Bounds on ground-state correlations in the ionic Hubbard model on a chain with triangles and five sites per cell at n = 1/2

Spin-½ electrons move on an infinite one-dimensional lattice with sites A, B, C, D and E in each cell. Each cell's bonds, with the far end's cell offset in brackets, are of four types:
  α: A–B
  β: B–C, B–D, B–E
  γ: C–D, C–E, D–E
  δ: A–A(1)
Coordination numbers are 3 for A, C, D and E, and 4 for B.

  H = −Σ_bonds t T_ij + Σ_sites [U d_i + ε n_i],

with T_ij = Σ_σ (c†_iσ c_jσ + h.c.), n_i = n_i↑ + n_i↓ and d_i = n_i↑ n_i↓. Here t = 1 and U = 6; ε = −1 on A; ε = 1 on B, C, D and E. There are n = 1/2 electrons per site, or 5/2 per cell, and e is the ground-state energy per site. What can be proved about ⟨n(A0)⟩ and ⟨d(A0)⟩ and about other local means, in any ground state averaged over the translations and point symmetries of H? Sites are named by position, so B1 is site B of cell 1.

Bounds and proved ranges are rounded outwards (lower ends down, upper ends up). Percentages and ratios come from the printed numbers.

Averaging also over spin rotations changes none of the means bounded here. The state's expectation values (moments) have the given density, and obey four more kinds of constraint. Minimizing and maximizing a mean over all symmetric moments that do so is a semidefinite program, whose dual certifies the range.

Positivity: ⟨O†O⟩ ≥ 0 for every O on one bond, and for all linear combinations of the following. Operators are taken from windows: those of radius 0 to 5, counted in bonds, around the site C0 hold 1, 4, 5, 7, 11 and 21 sites. The largest supplies c_i; b_i. That of radius 3 supplies S_i; {n_i, n_i²}; c_i c_i; c†_i c_j; c_i c_j; ñ_i c_j; S_i c_j; c†_i c_j c_j; S_i S_j. Here a pair i, j is a bond; ñ_i = n_i − 1; b_iσ = (2n_i,−σ − 1)c_iσ; S is the spin. Adjoints and all spin components are included. Positivity is also imposed for all O on the sites C0 D0 E0, B0 C0 D0, A0 B0 C0, A0 B0 A1 and A0 A1 A2. These involve 812 moments and give e ≥ −0.9522.

Energy: a ground state lies below every trial state. Uncorrelated sites, filled at random so as to minimize just the on-site terms, have energy 0.1. A Hartree–Fock state (local spins up to 0.27, a net spin of 0.05 per site) gives e ≤ −0.7928. Matrix-product states of bond dimension 16, 40 and 100 give e ≤ −0.9205, −0.9311 and −0.9329. So the moments' energy is held below −0.9329.

Stationarity: ⟨[H, O]⟩ = 0 for every number-conserving O. A search among O of low degree gave 63 independent equations with no new moments, raising the bound to −0.9473. Of six simple examples, the three most violated without stationarity follow. We write P_ij = c†_i↑ c†_i↓ c_j↓ c_j↑ + h.c., X_ij = Σ_σ (c†_iσ c_jσ + h.c.) n_i,−σ, Y_ij = Σ_σ (c†_iσ c_jσ + h.c.)(n_i,−σ − n_j,−σ)², S_ij = ½ c†_i σ c_j + h.c. (σ being the Pauli matrices) and R_kij = c†_k↑ c†_k↓ (c_i↓ c_j↑ + c_j↓ c_i↑) + h.c.
O = Σ_σ c†_iσ c_jσ − h.c., with i = B0, j = A0, gives after merging equivalent terms
  −2⟨n(A0)⟩ + 2⟨n(B0)⟩ + 2⟨T(A0,B0)⟩ − 6⟨X(A0,B0)⟩ + 6⟨X(B0,A0)⟩ − 3⟨T(A0,C0)⟩ + 2⟨T(B0,A1)⟩ = 0.
From the best trial state's unrounded means these terms are about −1.33, 1.00, 1.11, −0.66, 0.57, −0.90 and 0.21, which cancel to two decimals. Without stationarity, the moments found at the lowest and highest ⟨n(A0)⟩ make it 0.68 and −0.69.
O = Σ_σ n_i,−σ c†_iσ c_jσ − h.c., with i = B0, j = A0, gives after merging equivalent terms
  4⟨d(B0)⟩ − ⟨n(A0) n(B0)⟩ + 4⟨S(A0)·S(B0)⟩ + 2⟨P(A0,B0)⟩ − 3⟨X(A0,B0)⟩ + 5⟨X(B0,A0)⟩ + 3⟨Y(A0,B0)⟩ + 2⟨X(B0,A1)⟩ − 1.5⟨n(B0) T(A0,C0)⟩ + 6⟨S(B0)·S(A0,C0)⟩ + 3⟨R(B0,A0,C0)⟩ = 0.
From the best trial state's unrounded means these terms are about 0.100, −0.294, −0.159, 0.031, −0.329, 0.479, 0.546, 0.046, −0.062, −0.629 and 0.271, which cancel to three decimals. Without stationarity, the moments found at the lowest and highest ⟨n(A0)⟩ make it 0.11 and −0.16.
O = Σ_σ n_i,−σ c†_iσ c_jσ − h.c., with i = A0, j = B0, gives after merging equivalent terms
  4⟨d(A0)⟩ − ⟨n(A0) n(B0)⟩ + 4⟨S(A0)·S(B0)⟩ + 2⟨P(A0,B0)⟩ + ⟨X(A0,B0)⟩ − 3⟨X(B0,A0)⟩ + 3⟨Y(A0,B0)⟩ + 3⟨X(A0,C0)⟩ − ⟨n(A0) T(B0,A1)⟩ + 4⟨S(A0)·S(B0,A1)⟩ + 2⟨R(A0,B0,A1)⟩ = 0.
From the best trial state's unrounded means these terms are about 0.12, −0.29, −0.16, 0.03, 0.11, −0.29, 0.55, 0.22, 0.03, −0.46 and 0.14, which cancel to two decimals. Without stationarity, the moments found at the lowest and highest ⟨n(A0)⟩ make it −0.12 and 0.07.

Stability: the state is a ground state of H − μN for some chemical potential μ, so ⟨O†[H − μN, O]⟩ ≥ 0. This is imposed for linear combinations of one-site operators from the window of radius 3. Since μ is unknown, they have to conserve N. For Hermitian O it is the sum rule ⟨[O, [H, O]]⟩ ≥ 0:
  O = d(A0) gives ⟨X(A0,B0)⟩ + 2⟨X(A0,A1)⟩ ≥ 0;
  O = n(A0) gives ⟨T(A0,B0)⟩ + 2⟨T(A0,A1)⟩ ≥ 0.

The table has the proved ranges as constraints are added, and then as some are weakened again.
constraints | ⟨n(A0)⟩ | ⟨d(A0)⟩ | seconds
single bonds and energy | 0.097 to 1.221 | 0.0000 to 0.3672 | <0.1
positivity and energy | 0.538 to 0.841 | 0.0015 to 0.0717 | 7
+ stationarity | 0.581 to 0.769 | 0.0105 to 0.0488 | 7
+ stability | 0.581 to 0.769 | 0.0105 to 0.0488 | 7
all four, with the mean-field ceiling −0.7928 | 0.453 to 1.024 | 0.0000 to 0.1586 | 7
no energy ceiling | 0.016 to 1.706 | 0.0000 to 0.7585 | 5
no energy ceiling and no stability | 0.000 to 1.922 | 0.0000 to 0.9294 | 5
For ⟨n(A0)⟩, stationarity narrows the range by 38%. With no ceiling it is 9.0 times as wide, and there stability cuts 12% of the range. For ⟨d(A0)⟩, stationarity narrows the range by 45%. With no ceiling it is 20 times as wide, and there stability cuts 18% of the range.

With all constraints, the proved ranges are these, beside uncertified values.
mean | bonds apart | proved range | best trial state | mean field
⟨n(A0)⟩ | 0 | 0.581 to 0.769 | 0.665 | 0.636
⟨n(C0)⟩ | 0 | 0.421 to 0.469 | 0.446 | 0.453
⟨n(B0)⟩ | 0 | 0.460 to 0.525 | 0.498 | 0.505
⟨d(A0)⟩ | 0 | 0.0105 to 0.0488 | 0.0290 | 0.0275
⟨d(C0)⟩ | 0 | 0.0147 to 0.0204 | 0.0174 | 0.0513
⟨d(B0)⟩ | 0 | 0.020 to 0.032 | 0.025 | 0.064
⟨T(C0,D0)⟩ | 1 | 0.800 to 0.882 | 0.843 | 0.906
⟨T(A0,A1)⟩ | 1 | 0.698 to 0.962 | 0.801 | 0.596
⟨T(A0,B0)⟩ | 1 | 0.394 to 0.634 | 0.553 | 0.542
⟨T(B0,C0)⟩ | 1 | 0.797 to 0.906 | 0.863 | 0.936
⟨S(A0)·S(B0)⟩ | 1 | −0.079 to 0.020 | −0.040 | −0.029
⟨S(C0)·S(D0)⟩ | 1 | −0.100 to −0.073 | −0.088 | −0.077
⟨S(B0)·S(C0)⟩ | 1 | −0.109 to −0.081 | −0.097 | −0.082
⟨S(A0)·S(A1)⟩ | 1 | −0.243 to 0.017 | −0.121 | 0.048
⟨n(A0) n(B0)⟩ | 1 | 0.248 to 0.350 | 0.294 | 0.282
⟨n(B0) n(C0)⟩ | 1 | 0.123 to 0.159 | 0.141 | 0.119

The sign of the spin correlation is antiferromagnetic for ⟨S(C0)·S(D0)⟩ and ⟨S(B0)·S(C0)⟩, and left open for ⟨S(A0)·S(B0)⟩ and ⟨S(A0)·S(A1)⟩. The ranges prove, for instance, ⟨n(A0)⟩ > ⟨n(C0)⟩, ⟨n(A0)⟩ > ⟨n(B0)⟩, ⟨T(C0,D0)⟩ > ⟨T(A0,B0)⟩ and ⟨T(A0,A1)⟩ > ⟨T(A0,B0)⟩. They exclude the mean-field value of 7 of these means. The energy itself is known to 1.4% of the 1.0329 gained over the uncorrelated sites: −0.9473 ≤ e ≤ −0.9329.